Ground-state bootstrap of a loop of three Josephson junctions

Superconducting islands 1 and 2 and the ground, 0, are joined by the junctions 1–0 (area 2), 1–2 (flux phase π) and 2–0. A junction of the default area, 1, has capacitance C and Josephson energy 10, in units of e²/2C. H = 4nᵀc⁻¹n + V, where c is the capacitance matrix in units of C, nⱼ = −i ∂/∂φⱼ counts Cooper pairs, with no cut-off, and
  V = −20 cos φ₁ − 10 cos φ₂ + 10 cos(φ₁ − φ₂).
Bound the ground energy E₀ on both sides.

Bounds, including derived ones, are rounded outwards (lower ones down, upper ones up). Gaps and growth factors come from the printed numbers.

Here c = [3, −1; −1, 2], so the charging energy is 1.6n₁² + 1.6n₁n₂ + 2.4n₂². The ground state is invariant under (φ₁, φ₂) → (−φ₁, −φ₂). For an angle θ, write i[H, θ] = 2κm with [θ, m] = i, and V′ = i[m, V]. The stationarity of m sin tθ is the recursion 2κt⟨m cos tθ m⟩ = ⟨V′ sin tθ⟩ − ½κt³⟨cos tθ⟩. For instance, at t = 1:
  θ = φ₁: κ = 1.6, m = n₁ + 0.5n₂, V′ = 20 sin φ₁ + 5 sin φ₂ − 5 sin(φ₁ − φ₂)
    ⟨m cos θ m⟩ = (100 − 8⟨cos φ₁⟩ − 25⟨cos φ₂⟩ − 100⟨cos 2φ₁⟩ − 25⟨cos(φ₁ + φ₂)⟩ + 25⟨cos(φ₁ − φ₂)⟩ + 25⟨cos(2φ₁ − φ₂)⟩)/32
  θ = φ₁ − φ₂: κ = 2.4, m = (n₁ − 2n₂)/3, V′ = (20 sin φ₁ − 20 sin φ₂ − 30 sin(φ₁ − φ₂))/3
    ⟨m cos θ m⟩ = (−75 + 50⟨cos φ₁⟩ + 50⟨cos φ₂⟩ − 18⟨cos(φ₁ − φ₂)⟩ − 50⟨cos(2φ₁ − φ₂)⟩ − 50⟨cos(φ₁ − 2φ₂)⟩ + 75⟨cos(2φ₁ − 2φ₂)⟩)/72
  θ = φ₂: κ = 2.4, m = (n₁ + 3n₂)/3, V′ = (20 sin φ₁ + 30 sin φ₂ + 20 sin(φ₁ − φ₂))/3
    ⟨m cos θ m⟩ = (75 − 50⟨cos φ₁⟩ − 18⟨cos φ₂⟩ − 50⟨cos(φ₁ + φ₂)⟩ + 50⟨cos(φ₁ − φ₂)⟩ − 75⟨cos 2φ₂⟩ + 50⟨cos(φ₁ − 2φ₂)⟩)/72

For a real periodic F, H is the local energy ε = (H exp F)/exp F plus a positive form in the operators ∂ⱼ − ∂ⱼF. Take
  F = 2.4 cos φ₁ + cos φ₂ − cos(φ₁ − φ₂)
  ∂₁F = −2.4 sin φ₁ + sin(φ₁ − φ₂)
  ∂₂F = −sin φ₂ − sin(φ₁ − φ₂)
  ε = −7.008 − 14.56 cos φ₁ − 5.68 cos φ₂ + 4.608 cos 2φ₁ + 1.92 cos(φ₁ + φ₂) + 5.68 cos(φ₁ − φ₂) + 1.2 cos 2φ₂ − 1.92 cos(2φ₁ − φ₂) − 1.6 cos(φ₁ − 2φ₂) + 1.2 cos(2φ₁ − 2φ₂)
A sum of squares proves ε ≥ −18.21, so E₀ ≥ −18.21.

At level L, an operator O combines products of up to L of V's exponentials, and of up to L − 1 with one nⱼ. Every state has ⟨O†O⟩ ≥ 0, and the ground state is stationary and has ⟨O†[H, O]⟩ ≥ 0 too. The least and greatest ⟨H⟩ that they allow bound E₀, by exactly checked semidefinite duals. The gap is from the lower bound to the best trial energy, relative to the zero-point energy, E₀ − min V ≈ 5.20.

L | operators | lower, from ⟨O†O⟩ alone | lower | upper | gap | seconds
1 | 9 | −18.39 | −17.94 | none | 0.12 | 0.08
2 | 33 | −17.343 | −17.3031 | −16.22 | 8.9×10⁻⁴ | 0.6
3 | 75 | −17.3009 | −17.29857 | −16.82 | 2.1×10⁻⁵ | 7

Trial states give E₀ ≤ −16.61 (a product state) and E₀ ≤ −17.29846 (all |nⱼ| ≤ 15). The bootstrap's upper bound can't pass about −16.90, the ground energy with n shifted by (0, 0.5), whose commutators are the same. With constraints left out at level 2:

restriction | lower | distance from the best trial energy grows by
no exponential multiplies an nⱼ | −17.366 | ×15
only multiples of one term's angle | −17.313 | ×3.1
no product of two exponentials | −17.371 | ×16
no new operator uses φ₁ − φ₂ | −17.350 | ×11
no new operator uses φ₂ | −17.350 | ×11

The constraints bound other means too. The last two columns are uncertified.

mean of | certified at level 2, with ⟨H⟩ ≤ the trial energy | an optimum of ⟨O†O⟩ ≥ 0 at level 1 | product state
cos φ₁ | [0.8317, 0.8364] | 0.80 | 0.84
cos(φ₁ − φ₂) | [−0.169, −0.106] | −0.21 | 0.081
cos φ₂ | [0.106, 0.169] | 0.21 | 0.32
n₁² | [1.130, 1.176] | 0.97 | 1.12
n₁n₂ | [−0.113, −0.067] | −0.10 | 0 within 10⁻⁴
n₂² | [0.162, 0.194] | 0.20 | 0.33

O = 0.8 sin φ₁ − sin φ₂ + sin(φ₁ − φ₂) has zero mean, ⟨O[H, O]⟩ ≤ 3.683 and ⟨O²⟩ ≥ 3.006, so E₁ − E₀ ≤ 1.226 (diagonalization gives 1.106). With a flux phase of 0 on junction 1–2 instead, level 2 and a trial state put E₀ in [−31.3250, −31.3234], lower by at least 14.0. With a flux phase of π/2 on junction 1–2 instead, level 2 and a trial state put E₀ in [−27.1698, −27.1685], lower by at least 9.86. The harmonic approximation min V + ½Σω, with min V ≈ −22.5 and ω ≈ 4.47, 7.75, gives −16.39, which is provably too high.